CO¹³⁺ at a bond length of 0.8: finding a lower bound with a short, complete proof

An electron moves around two fixed nuclei on the z axis: A, of charge 8, at z = −0.4, and B, of charge 6, at z = 0.4. Its distances are a from A and b from B. E is the ground-state energy. In atomic units, without the constant Coulomb energy between A and B,
  H = −∇²/2 + V, with V = −8/a − 6/b.
A large variational calculation gives a computed E, which guides the searches but is not used in the proofs. The task is to prove a lower bound without a basis set, and to find an upper bound.

Use the prolate spheroidal coordinates λ = 5(a + b)/4 and μ = 5(a − b)/4, and let p = λ² − μ², so that λ ≥ 1, −1 ≤ μ ≤ 1 and V = 5μ/p − 35λ/p. The lowest state is unique and has no nodes, so it is a function of λ and μ. With Δ = ∇²,
  |∇λ|² = 25(λ² − 1)/(4p), |∇μ|² = 25(1 − μ²)/(4p), ∇λ·∇μ = 0, Δλ = 25λ/(2p), Δμ = −25μ/(2p).

The local energy of φ = exp(−S) is
  W = Hφ/φ = V + ΔS/2 − |∇S|²/2.
For any state ψ of this form, integration by parts gives ⟨ψ|H − W|ψ⟩ = ∫|∇ψ − ψ∇φ/φ|²/2 ≥ 0, so E ≥ inf W (Barta's inequality). Here S must be finite inside the region. It may have cusps, but no kink across a surface, which would add a delta function to W. To be checked by hand, the proof must be short, so allow at most 15 terms in the numerator of W minus a constant, as one fraction in λ and μ. Limits are for ε → 0⁺. Proved bounds are rounded outwards, the window comes from the printed bounds, and its percentage is rounded up.

A beam search adds simple terms to S one at a time, within that limit, with constants sized from the variational calculation. At each step it keeps up to three forms of S, judged by their gap to the computed E and the length of the numerator, and in all it tries about 30. The steps below retrace the winning form, and show in hindsight that all but the last fall short of the final bound. Each new term is compared with others that are picked afterwards, from those that do clearly worse, or from the best few of those that are too long for the search.

Start with S = αλ + βμ, for which
  W = −25α²(λ² − 1)/(8p) − 25β²(1 − μ²)/(8p) + 5(5α − 28)λ/(4p) + 5(4 − 5β)μ/(4p).
A search over simple configurations finds a few that bound inf W from above.
  At λ = 1, μ = ε − 1 (at A), εW tends to C₁ = 25α/8 + 25β/8 − 20, which must not be negative.
  At λ = 1.2, μ = 1 (on the axis, 0.080 from B), W is W₁ = −25α²/8 + 375α/22 − 625β/44 − 925/11.
So inf W ≤ W₁ + 50C₁/11 = −25α²/8 + 125α/4 − 175 = −775/8 − 25(α − 5)²/8. Whatever the coefficients, that is at most −96.

Some candidates for a term γf, with all the coefficients optimized (computed):
  f | terms in the numerator | best γ | inf W
  μ⁴ | 10 | −0.60 | −47
  ln(λ² + μ²) | 19 | no gain (meaning under about 1% of what is left to gain)
  ln(2 − μ) | 11 | 7.6 | −41
Another candidate within the limit, ln(1 + μ²), does better at this step. But the winning form has f = ln(2 − μ), for which Δf = (50μ/(2 − μ) − 25(1 − μ²)/(2 − μ)²)/(4p), so that S = αλ + βμ + γ ln(2 − μ) and
  W = −25α²(λ² − 1)/(8p) + 5(5α − 28)λ/(4p) + 5(4 − 5β)μ/(4p) + 25γμ/(4p(2 − μ)) − 25γ(1 − μ²)/(8p(2 − μ)²) − 25(1 − μ²)(β − γ/(2 − μ))²/(8p).

Some candidates for a term δf, with all the coefficients optimized (computed):
  f | terms in the numerator | best δ | inf W
  μ³ | 15 | −0.12 | −40.03
  ln(2 − μ²) | 21 | −0.16 | −40.24
  λμ | 14 | no gain
  μ⁴ | 17 | 0.065 | −40.15
The winning form has f = μ³, for which Δf = 75(μ − 2μ³)/(2p), so that S = αλ + βμ + γ ln(2 − μ) + δμ³.
The optimum has α ≈ 3.29, β ≈ 6.30, γ ≈ 8.38 and δ ≈ −0.124. To leave room to round the coefficients, aim for E ≥ −40.1. No short proof of that is found, so settle for E ≥ −40.2. The best bound proved along the way is E ≥ −40.1, with S = 33λ/10 + 157μ/25 + 417 ln(2 − μ)/50 − 3μ³/25, but its proof is not short enough to check by hand.

Round the coefficients to fractions one at a time, optimizing the rest again. Repeat with larger denominators, and keep the shortest proof found. With S = 3.3λ + 6.3μ + 8.36 ln(2 − μ) − 0.12μ³,
  p(V + 40.2) = 40.2λ² − 35λ + 5μ − 40.2μ²
  pΔS/2 = 20.625λ − 41.625μ + 4.5μ³ + 52.25μ/(2 − μ) − 26.125/(2 − μ)² + 26.125μ²/(2 − μ)²
  p|∇S|²/2 = 34.03125(λ² − 1) + 3.125(1 − μ²)(6.3 − 0.36μ² − 8.36/(2 − μ))²
The variables separate, as p(W + 40.2) = F + G with
  F = 34.03125 − 14.375λ + 6.16875λ²
  G = −36.625μ − 40.2μ² + 4.5μ³ + 52.25μ/(2 − μ) − 26.125/(2 − μ)² + 26.125μ²/(2 − μ)² − 3.125(1 − μ²)(6.3 − 0.36μ² − 8.36/(2 − μ))²
Numerically, F is lowest near λ = 1.17, at 25.657, and G near μ = −0.73, at −25.588. As p > 0, it is enough to prove F ≥ 25.62 and G ≥ −25.62.
Clearing the denominators of F,
  N = 800(F − 25.62) = 6729 − 11500λ + 4935λ²
Put λ = 1 + w, with w ≥ 0. Then
  N = 164 − 1630w + 4935w²
Rounding each coefficient down gives N ≥ 2Q, where
  Q = 82 − 815w + 2465w²
    Its terms come closest to cancelling near w = 0.18, so try simple squares, including some that are small there, and choose among them by linear programming:
    = 82(1 − 5w)² + 5w + 415w²
Clearing the denominators of G,
  M = 800(25.62 + G)(2 − μ)² = 16140 + 17976μ − 50861μ² − 50132μ³ + 47445μ⁴ + 35208μ⁵ − 10368μ⁶ − 1296μ⁷ + 324μ⁸
Put μ = 1 − 2v, with 0 ≤ v ≤ 1. Then
  M = 4436 − 125980v + 1047316v² − 2057216v³ + 724560v⁴ + 1154304v⁵ − 663552v⁶ − 165888v⁷ + 82944v⁸
    Its terms come closest to cancelling near v = 0.86, so try simple squares, including some that are small there, and choose among them by linear programming:
    = 90(1 − v²)(6 − 85v + 91v²)² + 97(1 − v)(6 − 85v + 91v²)²/3 + 860v⁵(3 − 4v²)² + 12v⁶(1 − v)²(1406 + 173v) + 4v³(1 − v)⁵(2239 + 3959v) + (1 − v)³(96 + 180v + 641v² + 11802v³)/3 + 16v⁴ + 48v⁵
In the final forms, every term is a product of squares and of factors that are nonnegative in the allowed ranges, so W ≥ −40.2 everywhere, and E ≥ −40.2.

For an upper bound, try ψ = P exp(−S), with S = αλ and P a polynomial. With the parameters optimized (computed), a constant polynomial gives −28.479. Add up to three more terms, one at a time, for as long as each closes at least 5% of the gap to the computed E and leaves the working short.
For the first of them, 10 candidates are tried. The best, and a few of those that do clearly worse, would give:
  μ²: −33.631
  λ³: −28.481
  μ: −32.434
Keep μ².
The other nine are tried for the next term, and are listed in the same way:
  λμ: −36.883
  μ⁴: −34.030
  λ²μ²: −33.632
  μ³: −38.385
  λμ²: −33.631
Keep μ³.
The other eight are tried for the next term, and are listed in the same way:
  λ³: −38.385
  λμ²: −38.385
  λμ: −38.935
  λ²μ²: −38.385
  μ⁴: −38.979
Keep μ⁴.

Take S = 10λ/3 and P = 1 + 3μ² − 7μ³ + 4μ⁴. By the variational principle E ≤ ⟨WP² + |∇P|²/2⟩/⟨P²⟩, where ⟨X⟩ is the mean of X with weight exp(−2S). Here
  W = V + ΔS/2 − |∇S|²/2 = 5(125 − 51λ + 18μ − 125λ²)/(18p)
  P² = 1 + 6μ² − 14μ³ + 17μ⁴ − 42μ⁵ + 73μ⁶ − 56μ⁷ + 16μ⁸
  |∇P|²/2 = 25(36μ² − 252μ³ + 597μ⁴ − 420μ⁵ − 377μ⁶ + 672μ⁷ − 256μ⁸)/(8p)
The volume element is proportional to λ² − μ², with μ from −1 to 1 and λ from 1 to ∞. Every integrand is then a polynomial times exp(−kλ), and the integrals Aₙ of λⁿ exp(−kλ) obey Aₙ = A₀ + nAₙ₋₁/k.
With the exact means, ⟨P²⟩ ≈ 11.3654 and ⟨WP² + |∇P|²/2⟩ ≈ −442.533, which proves E ≤ −38.936.

Together, −40.2 ≤ E ≤ −38.936, a window of 1.264. The continuum starts at 0, so the state is bound, and the window is at most 3.3% of its binding energy.